Frustrating spins 1/2 on a 9-site fragment of the face-centred cubic lattice

All 9 sites have spin s = 1/2. H = Σ J Sᵢ·Sⱼ over 16 bonds:
J = 1 on 1–3, 2–5, 3–4, 3–6, 3–8, 4–5, 5–7, 5–9
J = x on 4–6, 4–7, 4–8, 4–9, 6–7, 6–8, 7–9, 8–9
As x rises from 0, bound the first point x* at which the ground state's total spin changes.

Bounds are rounded outwards (lower ones down, upper ones up), and the intercepts and slopes of the states' lines are rounded up. Percentages come from the printed bounds.

Write H = A + xB. For x ≤ 0, Lieb–Mattis applies to the sublattices {1,2,4,6,7,8,9} and {3,5}, of spins 7×1/2 = 7/2 and 2×1/2 = 1, so S = 5/2. Let E be the lowest energy with S = 5/2, and F that of the other 4 sectors. Certified diagonalization (<0.1 s) gives, at x = 0:
S | multiplets | energy ≥ | slope ⟨B⟩ ≤
1/2 | 42 | −2.690 | 0.020
3/2 | 48 | −2.834 | 0.795
5/2 | 27 | −2.969 | 1.850
7/2 | 8 | −0.652 | 1.897
9/2 | 1 | 1.999 | 2.001

Split B into solvable pieces, with S(…) summing spins:
  0.5 S(6,9)·S(7,8) ≥ −0.5×1×(1 + 1) = −1
  0.25 S(4,6,7)² ≥ 0.25×(1/2)×(3/2) = 0.1875; likewise S(4,8,9)²
  0.25 S(4,6,8)² ≥ 0.25×(1/2)×(3/2) = 0.1875; likewise S(4,7,9)²
Pairs in several pieces get their full J: 2×0.5 = 1 on 4–6, 6–7, 6–8 (and pairs equivalent by symmetry). Subtract the squares' s(s+1) terms, 3×0.75 = 2.25. So B ≥ −1 + 2×0.1875 + 2×0.1875 − 2.25 = −2.5. By Weyl, F ≥ −2.834 − 2.5x while E's state at x = 0 gives E ≤ −2.968 + 1.85x, so x* ≥ 0.134/4.35 ≥ 0.0308.

E and F are concave, so they lie above their chords and below their states' lines ⟨A⟩ + x⟨B⟩. The spin holds while one of E's lines is under F's chords, and has changed once one of F's lines is under E's chords. A coarse scan first finds the spin changed at x = 0.5, so start there.
x = 0.5: E ≥ −2.073 with line −2.928 + 1.714x, and F ≥ −3.103 (S = 1/2) with line −2.276 − 1.652x.
  −2.968 + 1.85x minus F's chord is −0.134 at 0 and 1.06 at 0.5, so x* ≥ 0.5×0.134/1.194 ≥ 0.056.
  S = 3/2's line from x = 0, −2.833 + 0.795x, minus E's chord is 0.136 at 0 and −0.3625 at 0.5, so x* ≤ 0.5×0.136/0.4985 ≤ 0.137.
x = 0.1: E ≥ −2.785 with line −2.967 + 1.832x, and F ≥ −2.765 (S = 3/2) with line −2.823 + 0.59x.
  [0, 0.1] is safe: at worst, at 0.1, −2.783 < −2.765.
  −2.967 + 1.832x minus F's chord is −0.0188 at 0.1 and 1.052 at 0.5, so x* ≥ 0.1 + 0.4×0.0188/1.0708 ≥ 0.107.
  −2.823 + 0.59x minus E's chord is 0.021 at 0.1 and −0.455 at 0.5, so x* ≤ 0.1 + 0.4×0.021/0.476 ≤ 0.118.
x = 0.12: E ≥ −2.7479 with line −2.9671 + 1.828x, and F ≥ −2.7536 (S = 3/2) with line −2.8205 + 0.5583x.
  −2.9671 + 1.828x minus F's chord is −0.0193 at 0.1 and 0.00586 at 0.12, so x* ≥ 0.1 + 0.02×0.0193/0.02516 ≥ 0.1153.
  −2.8205 + 0.5583x minus E's chord is 0.02033 at 0.1 and −0.005604 at 0.12, so x* ≤ 0.1 + 0.02×0.02033/0.025934 ≤ 0.1157.

So 0.1153 ≤ x* ≤ 0.1157. The width is 0.35% of the lower end, and Weyl's bound reached 27% of that end. To first order in x, S = 3/2 would cross at (−2.834 + 2.969)/(1.85 − 0.795) ≈ 0.128. Classical spins start to cant near 0.111. Further diagonalization finds a ground state with S = 3/2 at x = 0.116; S = 1/2 at x = 0.5, 1, 1.5, 2, 3, 5 and 10.